Lowest level of a polyomino of 17 squares with repulsive, free and hard walls

· · A · · ·
B C D E · ·
· F G H · ·
I J K L M N
O P Q · · ·

In the union of these 17 unit squares, a particle has the energy ∫|∇ψ|² + ∮αψ², so that ∂ψ/∂n + αψ = 0 on the boundary. Here α = ∞ (hard, ψ = 0) along the top of I, the right of EH and the top of E; α = 0 (free, or Neumann) along the left of B, the right of A and the bottom of LMN; and α = 3 on every other wall. Bound the lowest eigenvalue λ, in the continuum. Also bound s = ∫ψ² over the walls with α = 3, for the normalized ground state.

Bounds are rounded outwards (lower ones down, upper ones up). Gaps and the bounds on s come from the printed numbers.

Along a straight run of squares, the energy per unit probability is at least the lowest level of an interval with the same length and end coefficients.

direction | runs | length | α at the ends | level ≥
along x | A | 1 | 0, 3 | 1.421
along x | BCDE | 4 | 0, ∞ | 0.154
along x | FGH | 3 | 3, ∞ | 0.893
along x | IJKLMN | 6 | 3, 3 | 0.222
along x | OPQ | 3 | 3, 3 | 0.741
along y | ADGKQ | 5 | 3, 3 | 0.308
along y | B | 1 | 3, 3 | 3.906
along y | CFJP | 4 | 3, 3 | 0.455
along y | EHL | 3 | 0, ∞ | 0.274
along y | IO | 2 | 3, ∞ | 1.844
along y | M, N | 1 | 0, 3 | 1.421

No square's two runs are cheaper than E's, so slicing gives λ ≥ 0.428.

From above, try a piecewise bilinear ψ with these corner values:

 ·  · −1  1  ·  ·  ·
 1  2  4  0  0  ·  ·
 0  5 14 13  0  ·  ·
 0  0 20 19  0  2  0
 2 10 16 12 12  5  1
 1  3  5  1  ·  ·  ·

Summed over A to Q, ∫|∇ψ|² = (66 + 76 + 484 + 840 + 676 + 1384 + 222 + 1626 + 376 + 1264 + 228 + 940 + 456 + 82 + 282 + 598 + 822)/6 = 1737 and ∫ψ² = (60 + 178 + 1636 + 2580 + 676 + 4084 + 9912 + 3108 + 496 + 5344 + 10212 + 4540 + 1020 + 184 + 708 + 2896 + 3012)/36 = 8441/6. The integral of ψ² is 123 where α = 3. So λ ≤ 12636/8441 ≤ 1.497.

Hersch's method gives each shared edge its own number p, and adds p∫ψ² over that edge to the energy on one side and −p∫ψ² on the other, which changes nothing in total. Each square then separates into intervals with these Robin coefficients at their ends (α at walls), and λ is at least the lowest square's level. The table gives each interval's two coefficients and its ground state, with rounded constants and coordinates measured within the square, and adds up the exact levels, each rounded down.

square | x ends: ground state | y ends: ground state | level ≥
A | (3, 0): cos(1.19(1−x)) | (−0.9, 3): sinh(0.597(1−y) + 0.20) | 1.421 − 0.357 = 1.064
B | (0, −1.5): cosh(1.62x) | (3, 3): sin(1.98y + 0.58) | −2.631 + 3.906 = 1.275
C | (1.5, −0.5): sin(0.432x + 0.28) | (−0.3, 3): sin(0.958(1−y) + 0.31) | 0.186 + 0.918 = 1.104
D | (0.5, 1): cos(1.14x − 0.41) | (−0.6, 0.9): sinh(0.467(1−y) + 0.58) | 1.291 − 0.219 = 1.072
E | (−1, ∞): (1−x) | (−0.6, ∞): sin(1.05(1−y)) | 1.108
F | (3, −0.3): sin(0.958x + 0.31) | (−0.1, 0.3): cos(0.399y + 0.25) | 0.918 + 0.159 = 1.077
G | (0.3, 0.4): cos(0.812x − 0.35) | (−0.1, 0.6): cos(0.613y + 0.16) | 0.659 + 0.375 = 1.034
H | (−0.4, ∞): sin(1.26(1−x)) | (−0.7, 0.6): cosh(0.733(1−y) + 1.2) | 1.598 − 0.538 = 1.060
I | (3, −1.4): sinh(1.33x + 0.47) | (0.2, ∞): sin(1.69(1−y)) | −1.758 + 2.851 = 1.093
J | (1.4, −0.2): sin(0.805x + 0.52) | (0.4, 0.1): cos(0.679y − 0.53) | 0.648 + 0.460 = 1.108
K | (0.2, 0): cos(0.433(1−x)) | (1, 0.1): cos(0.929y − 0.82) | 0.187 + 0.863 = 1.050
L | (0, 0.6): cos(0.705x) | (0, 0.7): cos(0.751y) | 0.497 + 0.563 = 1.060
M | (−0.6, 0.9): sinh(0.467(1−x) + 0.58) | (0, 3): cos(1.19y) | −0.219 + 1.421 = 1.202
N | (−0.9, 3): sinh(0.597(1−x) + 0.20) | (0, 3): cos(1.19y) | −0.357 + 1.421 = 1.064
O | (3, −0.7): sin(0.336x + 0.11) | (3, −0.2): sin(1.05y + 0.34) | 0.112 + 1.094 = 1.206
P | (0.7, −0.2): cos(0.555x − 0.90) | (3, −0.4): sin(0.856y + 0.28) | 0.307 + 0.732 = 1.039
Q | (0.2, 3): sin(1.31(1−x) + 0.41) | (3, −1): sinh(0.781y + 0.27) | 1.717 − 0.610 = 1.107

Hence λ ≥ 1.034, set by G. Subdividing tightens this. Each row below uses the optimal p on its grid for the lower bound, and Rayleigh–Ritz with piecewise biquadratic functions for the upper one. Graded parts grow as 1:3:5:… from both ends.

parts per side | numbers p | functions | lower | upper | gap/upper | time
1 | 22 | 83 | 1.076 | 1.267 | 15% | 6 ms
2 equal | 112 | 303 | 1.127 | 1.239 | 9.0% | 10 ms
4 graded | 496 | 1151 | 1.168 | 1.216 | 3.9% | 30 ms
8 graded | 2080 | 4479 | 1.187 | 1.208 | 1.7% | 0.1 s
16 graded | 8512 | 17663 | 1.1965 | 1.2043 | 0.65% | 0.7 s

If α = 3 is changed to β, the old ground state shows that the new level is at most 1.2043 + (β − 3)s.

β | lower | upper | hence
1.5 | 1.021 | 1.034 | s ≤ 0.123
2.7 | 1.170 | 1.182 | s ≤ 0.115
3.3 | 1.214 | 1.226 | s ≥ 0.0323
4.5 | 1.274 | 1.285 | s ≥ 0.0464

The best biquadratic trial state has s = 0.0717, with 24.1% along the right of Q, 22.3% along the bottom of OPQ, 19.3% along the left of F, 11.6% along the top of MN and 22.7% along the other six.